Where the heavier nuclei go in HeH₄⁵⁺ as a piece of the body-centred cubic lattice

Sites 1–5 are fixed at (0,0,1), (1,1,0), (2,2,1), (3,3,2) and (4,2,1), in units of 1.1/√3. Arrangement I has He on 1; II has He on 2; III has He on 3; IV has He on 4; V has He on 5. The other sites hold protons. An electron in ℝ³ has H = −½Δ − Σ Zᵢ/rᵢ in atomic units, Zᵢ being the 5 charges and rᵢ its distances to them. How do I, II, III, IV and V rank by the ground energy E, and by E + U with the nuclear repulsion U?

Bounds are rounded outwards (lower ones down, upper ones up). Differences and the percentage come from the printed bounds.

First, each one's point group, its repulsion, and the upper bound from an atomic orbital exp(−Zᵢrᵢ) on the best site:
I (C₁): U = 5/1.1 + 1/√(4.84/3) + 2/√(9.68/3) + 1/√(13.31/3) + 1/2.2 + 2/√(22.99/3) + 2/√(24.2/3) is in [8.80210, 8.80211]. Site 1 feels the potential 1/1.1 + 1/1.80 + 1/2.77 + 1/2.84 ≈ 2.18, and gives E ≤ −4.14.
II (C₁): U = 6/1.1 + 1/√(4.84/3) + 1/√(9.68/3) + 2/√(13.31/3) + 2/2.2 + 1/√(22.99/3) + 1/√(24.2/3) is in [9.37047, 9.37048]. Site 2 feels the potential 2/1.1 + 1/2.11 + 1/2.2 ≈ 2.75, and gives E ≤ −4.67.
III (C₁): U = 6/1.1 + 2/√(4.84/3) + 2/√(9.68/3) + 1/√(13.31/3) + 1/2.2 + 1/√(22.99/3) + 1/√(24.2/3) is in [9.78516, 9.78517]. Site 3 feels the potential 2/1.1 + 1/1.27 + 1/1.80 ≈ 3.16, and gives E ≤ −5.07.
IV (C₁): U = 6/1.1 + 1/√(4.84/3) + 1/√(9.68/3) + 1/√(13.31/3) + 2/2.2 + 2/√(22.99/3) + 1/√(24.2/3) is in [9.25695, 9.25696]. Site 4 feels the potential 2/1.1 + 1/2.2 + 1/2.77 ≈ 2.63, and gives E ≤ −4.56.
V (C₁): U = 5/1.1 + 2/√(4.84/3) + 1/√(9.68/3) + 2/√(13.31/3) + 1/2.2 + 1/√(22.99/3) + 2/√(24.2/3) is in [9.14622, 9.14623]. Site 5 feels the potential 1/1.1 + 1/1.27 + 1/2.11 + 1/2.84 ≈ 2.52, and gives E ≤ −4.46.

By Lieb's monotonicity theorem, E can't fall if none of the 10 distances shrinks. No matching of equal nuclei does that for any two of I, II, III, IV and V.

Write E = −k²/2. Relative to −½Δ + k²/2, each k/rᵢ has the eigenvalue 1/n on the nth shell of Sturmians (hydrogen orbitals with exponent k) about its site. Raising these to 1/(N+1) past shell N can only strengthen the attraction, and dropping them only weaken it, so finite matrices enclose E (Birman–Schwinger). The table has these enclosures, and how many of the 10 pairs they order.
N | I | II | III | IV | V | by E | by E+U | time
2 | [−5.72, −3.20] | [−5.85, −3.52] | [−5.93, −3.78] | [−5.87, −3.60] | [−5.81, −3.53] | 0 | 0 | 0.2 s
4 | [−4.65, −4.11] | [−5.01, −4.55] | [−5.27, −4.92] | [−5.02, −4.47] | [−4.93, −4.41] | 1 | 0 | 0.3 s
6 | [−4.50, −4.33] | [−4.91, −4.77] | [−5.200, −5.105] | [−4.89, −4.72] | [−4.81, −4.65] | 7 | 3 | 0.7 s
9 | [−4.451, −4.398] | [−4.872, −4.828] | [−5.178, −5.146] | [−4.850, −4.800] | [−4.769, −4.721] | 9 | 8 | 7.3 s

N = 9 leaves open II/IV in E, and I/V, IV/V in E + U. The ground state is invariant under its point group, and the same shells give a floor ρ under the second invariant level. So an invariant Gaussian trial function with variance σ² has Temple's E ≥ ⟨H⟩ − σ²/(ρ − ⟨H⟩).
I: 565 functions (16 s) give E ≤ ⟨H⟩ ≤ −4.430234 and σ² ≤ 0.000119; with ρ = −3.76, E(I) ≥ −4.430234 − 0.000119/0.670234 ≥ −4.43042.
II: 565 functions (16 s) give E ≤ ⟨H⟩ ≤ −4.855168 and σ² ≤ 0.000135; with ρ = −3.73, E(II) ≥ −4.855168 − 0.000135/1.125168 ≥ −4.85529.
IV: 565 functions (16 s) give E ≤ ⟨H⟩ ≤ −4.831370 and σ² ≤ 0.000141; with ρ = −3.61, E(IV) ≥ −4.831370 − 0.000141/1.22137 ≥ −4.83149.
V: 565 functions (18 s) give E ≤ ⟨H⟩ ≤ −4.750956 and σ² ≤ 0.000147; with ρ = −3.63, E(V) ≥ −4.750956 − 0.000147/1.120956 ≥ −4.75109.

With the best bounds above, the differences in E are II − III in [0.290, 0.323], IV − II in [0.02367, 0.02392], V − IV in [0.08028, 0.08054] and I − V in [0.32053, 0.32086]. So III < II < IV < V < I. The widest enclosure is 4.5% of the least difference between III and I, 0.71558. The differences in E + U are V − I in [0.02325, 0.02360], IV − V in [0.03018, 0.03046], II − IV in [0.08959, 0.08986] and III − II in [0.091, 0.124]. So I < V < IV < II < III.